Three lower bounds compared for a well between two plateaus

(a) A particle on the line has H = −d²/dx² + V with V = 60 tanh⁴x + 4 tanh²x + (1/2) tanh x (ħ²/2m = 1). E₀ is its lowest energy. Bound E₀ by a solvable potential, by a factorization and by Temple's inequality.
(b) As in (a), with V = 60 tanh⁴x + 4 tanh²x + 9 tanh x.

Bounds are rounded outwards (lower ones down, upper ones up), and energy variances are rounded up. Gaps, percentages and ratios of misses come from the rounded numbers as printed.

(a) Put t = tanh x ∈ (−1, 1), so that t′ = 1 − t² and V = 60t⁴ + 4t² + t/2, which tends to 127/2 on the left and 129/2 on the right.

The Rosen–Morse potential V₀ = 20t² + 2t/5 has levels eₙ = 20 − (4 − n)² − (1/25)/(4 − n)² while 4 − n > √5/5, and a continuum from 98/5. Since
  V − V₀ + 6/5 = 60t⁴ − 16t² + t/10 + 6/5 = (t − 3/8)²[60(t + 3/8)² + 173/3240] + (1331/1620)(t + 15/176)² ≥ 0
min–max gives E₀ ≥ 1599/400 − 6/5 = 1119/400.

For real W(x), integrating ‖ψ′ + Wψ‖² by parts gives H = A†A + U, with A = d/dx + W and U = V + W′ − W². As A†A ≥ 0, E₀ ≥ inf U, and a number lies under U if the difference can be written with no negative term. With W = bt³ + at, U = −b²t⁶ + (−2ab − 3b + 60)t⁴ + (−a² − a + 3b + 4)t² + t/2 + a, and inf U is largest near a = 3.76 and b = 3.98. For W = 4t³ + 11t/3,
  W′ = −12t⁴ + 25t²/3 + 11/3 and W² = 16t⁶ + 88t⁴/3 + 121t²/9
  U = −16t⁶ + 56t⁴/3 − 10t²/9 + t/2 + 11/3
  U − 453/128 = −16t⁶ + 56t⁴/3 − 10t²/9 + t/2 + 49/384 = (t + 1/4)²[(t − 1/4)²[16(t + 1)(1 − t) + 2/3] + 1] + 5t²/144 ≥ 0
so E₀ ≥ 453/128 > 3.539.

Let E₁ be the bottom of the rest of the spectrum. The Rosen–Morse potential V₀ = 304t²/9 has levels eₙ = 304/9 − (16/3 − n)² while 16/3 − n > 0, and a continuum from 304/9. Since
  V − V₀ + 49/12 = 60t⁴ − 268t²/9 + t/2 + 49/12 = 60(t² − 1/4)² + (2/9)(t + 9/8)² + 5/96 ≥ 0
min–max gives E₁ ≥ 15 − 49/12 = 131/12 > 21/2. If E₁ ≥ ρ, then (H − E₀)(H − ρ) ≥ 0, so a state of mean energy η < ρ and variance σ² gives Temple's bounds η − σ²/(ρ − η) ≤ E₀ ≤ η.

For ψ = φ = sech⁵x, (H − 5)ψ = (60t⁴ − 26t² + t/2)φ. Averaging over the normalized φ², (n + 10)⟨tⁿ⁺¹⟩ = n⟨tⁿ⁻¹⟩, so ⟨t⟩ = 0, ⟨t²⟩ = 1/11, ⟨t³⟩ = 0, ⟨t⁴⟩ = 3/143, ⟨t⁵⟩ = 0, ⟨t⁶⟩ = 1/143 and ⟨t⁸⟩ = 7/2431. Then
  (ψ, (H − 5)ψ) = ⟨60t⁴ − 26t² + t/2⟩ = 180/143 − 26/11 = −158/143
  ‖(H − 5)ψ‖² = ⟨3600t⁸ − 3120t⁶ + 60t⁵ + 676t⁴ − 26t³ + t²/4⟩ = 25200/2431 − 240/11 + 156/11 + 1/44 = 26765/9724
so η = 5 − 158/143 = 557/143 and σ² = 26765/9724 − (158/143)² < 1.54. Thus E₀ ≥ 557/143 − 1.54/(21/2 − 557/143) > 3.661.

So 3.661 ≤ E₀ ≤ 3.896, a gap of 6.1% of the zero-point energy (3.87). Numerically (uncertified) E₀ ≈ 3.8531. On the same scale the lower bounds 2.797, 3.539 and 3.661 miss it by 27%, 8.1% and 5.0%, and the upper by 1.1%. Here Temple's inequality comes 0.3141/0.1921 ≈ 1.6 times closer than the factorization.

(b) Put t = tanh x ∈ (−1, 1), so that t′ = 1 − t² and V = 60t⁴ + 4t² + 9t, which tends to 55 on the left and 73 on the right.

The Rosen–Morse potential V₀ = 20t² + 8t has levels eₙ = 20 − (4 − n)² − 16/(4 − n)² while 4 − n > 2, and a continuum from 12. Since
  V − V₀ + 3/2 = 60t⁴ − 16t² + t + 3/2 = 60(t² − 3/20)² + 2(t + 1/4)² + 1/40 ≥ 0
min–max gives E₀ ≥ 3 − 3/2 = 3/2.

With W = kt³ + bt + a, U = −k²t⁶ + (−2bk − 3k + 60)t⁴ − 2akt³ + (−b² − b + 3k + 4)t² + (9 − 2ab)t + b − a², and inf U is largest near a = 0.972, b = 4.03 and k = 3.39. For W = 3t³ + 4t + 1,
  W′ = −9t⁴ + 5t² + 4 and W² = 9t⁶ + 24t⁴ + 6t³ + 16t² + 8t + 1
  U = −9t⁶ + 27t⁴ − 6t³ − 7t² + t + 3
  U − 12/5 = −9t⁶ + 27t⁴ − 6t³ − 7t² + t + 3/5 = (t + 1/3)²[(t − 1/2)²[(1 − t)(9t + 12) + 29/4] + 4(t − 1/3)² + 19/208] + (5/52)(t − 11/45)² ≥ 0
so E₀ ≥ 12/5 = 2.4.

The Rosen–Morse potential V₀ = 340t²/9 + 68t/9 has levels eₙ = 340/9 − (17/3 − n)² − (1156/81)/(17/3 − n)² while 17/3 − n > √34/3, and a continuum from 272/9. Since
  V − V₀ + 17/3 = 60t⁴ − 304t²/9 + 13t/9 + 17/3 = 60(t² − 3/10)² + (20/9)(t + 13/40)² + 23/720 ≥ 0
min–max gives E₁ ≥ 6767/441 − 17/3 = 4268/441 > 19/2.

For ψ = φ = e^(−x) sech⁶x, (H − 5)ψ = (60t⁴ − 38t² − 3t)φ. Averaging over the normalized φ², (n + 12)⟨tⁿ⁺¹⟩ = n⟨tⁿ⁻¹⟩ − 2⟨tⁿ⟩, so ⟨t⟩ = −1/6, ⟨t²⟩ = 4/39, ⟨t³⟩ = −1/26, ⟨t⁴⟩ = 1/39, ⟨t⁵⟩ = −1/78, ⟨t⁶⟩ = 2/221 and ⟨t⁸⟩ = 49/12597. Then
  (ψ, (H − 5)ψ) = ⟨60t⁴ − 38t² − 3t⟩ = 20/13 − 152/39 + 1/2 = −145/78
  ‖(H − 5)ψ‖² = ⟨3600t⁸ − 4560t⁶ − 360t⁵ + 1444t⁴ + 228t³ + 9t²⟩ = 58800/4199 − 9120/221 + 60/13 + 1444/39 − 114/13 + 12/13 = 82274/12597
so η = 5 − 145/78 = 245/78 and σ² = 82274/12597 − (145/78)² < 3.08. Thus E₀ ≥ 245/78 − 3.08/(19/2 − 245/78) > 2.65.

So 2.65 ≤ E₀ ≤ 3.15, a gap of 10% of the zero-point energy (4.89). Numerically (uncertified) E₀ ≈ 3.031. On the same scale the lower bounds 1.50, 2.40 and 2.65 miss it by 31%, 13% and 7.8%, and the upper by 2.4%. Here Temple's inequality comes 0.631/0.381 ≈ 1.7 times closer than the factorization.